A donor with three different masses

The masses along x, y and z are 1, 2.5 and 10. In effective atomic units H = ½p_x² + 0.2p_y² + 0.05p_z² − 1/r. Enclose E, the lowest level with odd parity under x → −x, even parity under y → −y and even parity under z → −z, in the 3D continuum.

Bounds are rounded outwards (lower ones down, upper ones up). Gaps and percentages come from the printed numbers.

Lowering every inverse mass to 0.1 leaves a Coulomb level with n = 2, so E ≥ −1/(2·0.1·2²) ≥ −1.2500. The kinetic energy contains 0.05(p_x² + p_y² + p_z²), 0.15(p_x² + p_y²) and 0.3p_x². Each can take part of the charge, as a Coulomb problem in 3, 2 and 1 dimensions with n ≥ 2, 3/2 and 1. Shares in the ratio 0.4 : 0.675 : 0.6 give E ≥ −1/3.35 ≥ −0.2986. From above, the trial function r e^(−λr) with nℓ, abs(m) = 2p, 1 has ⟨H⟩ = 0.35λ² − 0.5λ, and λ = 0.71 gives E ≤ −0.1785.

To prove E ≥ ε, show that H − ε has no negative eigenvalue. For a share t of the kinetic energy, write H − ε = [t(p² + λ²)/2 − 1/r] + W. The bracket is diagonal in the Sturmians, which are Coulomb functions with the common exponent λ and ⟨1/r⟩ = 1. Its entries are tλn − 1, with n = radial nodes + ℓ + 1, so only the first few are negative. W is a sum of squares ‖Xψ‖². Projecting each Xψ on a few Sturmians can only lower it, and leaves a finite matrix (Bazley–Fox).

Take t = 0.1, λ = 2.3 and ε = −0.2646, so that W = 0.45p_x² + 0.15p_y² + 0.0001. Drop the last term, which is positive. Let c₁ to c₈ be ψ's coefficients on (nℓ, abs(m)) = (2p, 1), (3p, 1), (4p, 1), (4f, 3), (4f, 1), (5p, 1), (5f, 3), (5f, 1). The bracket is nonnegative on all others, and on these it gives
  −0.54c₁² − 0.31c₂² − 0.08c₃² − 0.08c₄² − 0.08c₅² + 0.15c₆² + 0.15c₇² + 0.15c₈².
Projected on n ≤ 4, the term in p_x² adds
  1.216(c₁ + (33/74)c₂ − (8√10/185)c₃ − (18/37)c₄ + 0.3768c₅ − (6√5/185)c₆ − (9√2/74)c₇ + (9√30/370)c₈)²
  + 1.385(c₂ + (7√10/55)c₃ + (1/33)c₄ − (√15/165)c₅ − (4√5/55)c₆ − (3√2/11)c₇ + (3√30/55)c₈)²
  + 1.186(c₃ + (√10/42)c₄ − (√6/42)c₅ + (√2/2)c₆ + (2√5/21)c₇ − (2√3/21)c₈)²
  + 0.5914(c₄ + (√2/4)c₇)²
  + 0.5914(c₅ + (√2/4)c₈)²
  + 0.5175(c₆)²
  + 0.5175(c₇)²
  + 0.5175(c₈)².
The term in p_y² adds
  0.1314(c₁ + (3/8)c₂ − (√10/10)c₃ + (3/2)c₄ + (√15/10)c₅ − (3√5/40)c₆ + (3√2/8)c₇ + (√30/40)c₈)²
  + 0.1294(c₂ − (√5/5)c₆ + √2 c₇ + (√30/15)c₈)².
The sum has the diagonal 0.807, 1.46, 1.37, 1.10, 0.709, 1.33, 1.33, 0.939. Eliminating c₈ down to c₁ gives the pivots 0.939, 1.31, 1.25, 0.626, 0.943, 0.879, 0.630, 0.022. With no negative pivots, E ≥ −0.2646.

Now every square is projected on n ≤ N + 1 and ℓ ≤ max ℓ + 1. The upper bound is Rayleigh–Ritz's on n ≤ N, with its own λ, and both are checked in interval arithmetic.
N | max ℓ | functions | λ | t | lower | upper | gap/binding | seconds, given λ
2 | 1 | 1 | 2.4 | 0.098 | −0.283 | −0.178 | 0.50 | 0.05
3 | 2 | 2 | 1.7 | 0.099 | −0.251 | −0.178 | 0.35 | 0.05
4 | 3 | 5 | 1.8 | 0.099 | −0.229 | −0.2012 | 0.13 | 0.05
6 | 5 | 14 | 1.8 | 0.099 | −0.2118 | −0.2067 | 0.024 | 0.04
8 | 7 | 30 | 1.8 | 0.099 | −0.20914 | −0.20822 | 0.0044 | 0.05
11 | 10 | 70 | 1.8 | 0.099 | −0.208728 | −0.20854 | 9.0e-4 | 0.06
15 | 11 | 154 | 2 | 0.099 | −0.208668 | −0.208639 | 1.4e-4 | 0.1
21 | 13 | 336 | 2 | 0.099 | −0.2086586 | −0.2086535 | 2.4e-5 | 0.3
29 | 16 | 672 | 2 | 0.099 | −0.20865700 | −0.20865599 | 4.8e-6 | 1
The binding energy obeys 0.20865599 ≤ −E ≤ 0.20865700, and relative gaps use its lower end. The earlier lower bounds fall short of the best upper one by 499% (heaviest mass), 43% (split charge) and 27% (the worked projection).

At N = 15 and ε = −0.208668, W = 0.4505p_x² + 0.1505p_y² + 0.0005p_z² + 0.010668. Without the term in p_x², the bound is −0.91; without p_y², the bound is −0.255; without p_z², the bound is −0.20889.

Keeping only the lowest angular momenta, at N = 15 and the same λ, with t searched afresh:
max ℓ | its weight in ψ at N = 29 (uncertified) | lower | upper
1 | 0.8330 | −0.274 | −0.178
3 | 0.1408 | −0.2161 | −0.2018
5 | 0.0219 | −0.2099 | −0.2071
7 | 0.0035 | −0.20888 | −0.20832
9 | 5.9e-4 | −0.208700 | −0.208586

The best Ritz function's moments (uncertified), with the first trial's in brackets, are ⟨1/r⟩ ≈ 0.417 (0.355), ⟨x²⟩ ≈ 9.13 (8.93), ⟨y²⟩ ≈ 1.62 (2.98), ⟨z²⟩ ≈ 0.649 (2.98), ⟨p_x²⟩ ≈ 0.302 (0.302), ⟨p_y²⟩ ≈ 0.182 (0.101) and ⟨p_z²⟩ ≈ 0.429 (0.101).

Other levels, bounded the same way:
sector | level | lower | upper | level − E ≥ | ≤
even in x, even in y, even in z | 1 | −1.29417 | −1.29391 | −1.08552 | −1.08525
even in x, even in y, odd in z | 1 | −0.50595 | −0.50591 | −0.29730 | −0.29725
even in x, odd in y, even in z | 1 | −0.31296 | −0.31293 | −0.10431 | −0.10427

Varying the mass along z:
mass along z | binding at least | at most
3 | 0.17915 | 0.17916
7 | 0.20067 | 0.20069
10 | 0.20865 | 0.20866
14 | 0.21556 | 0.21559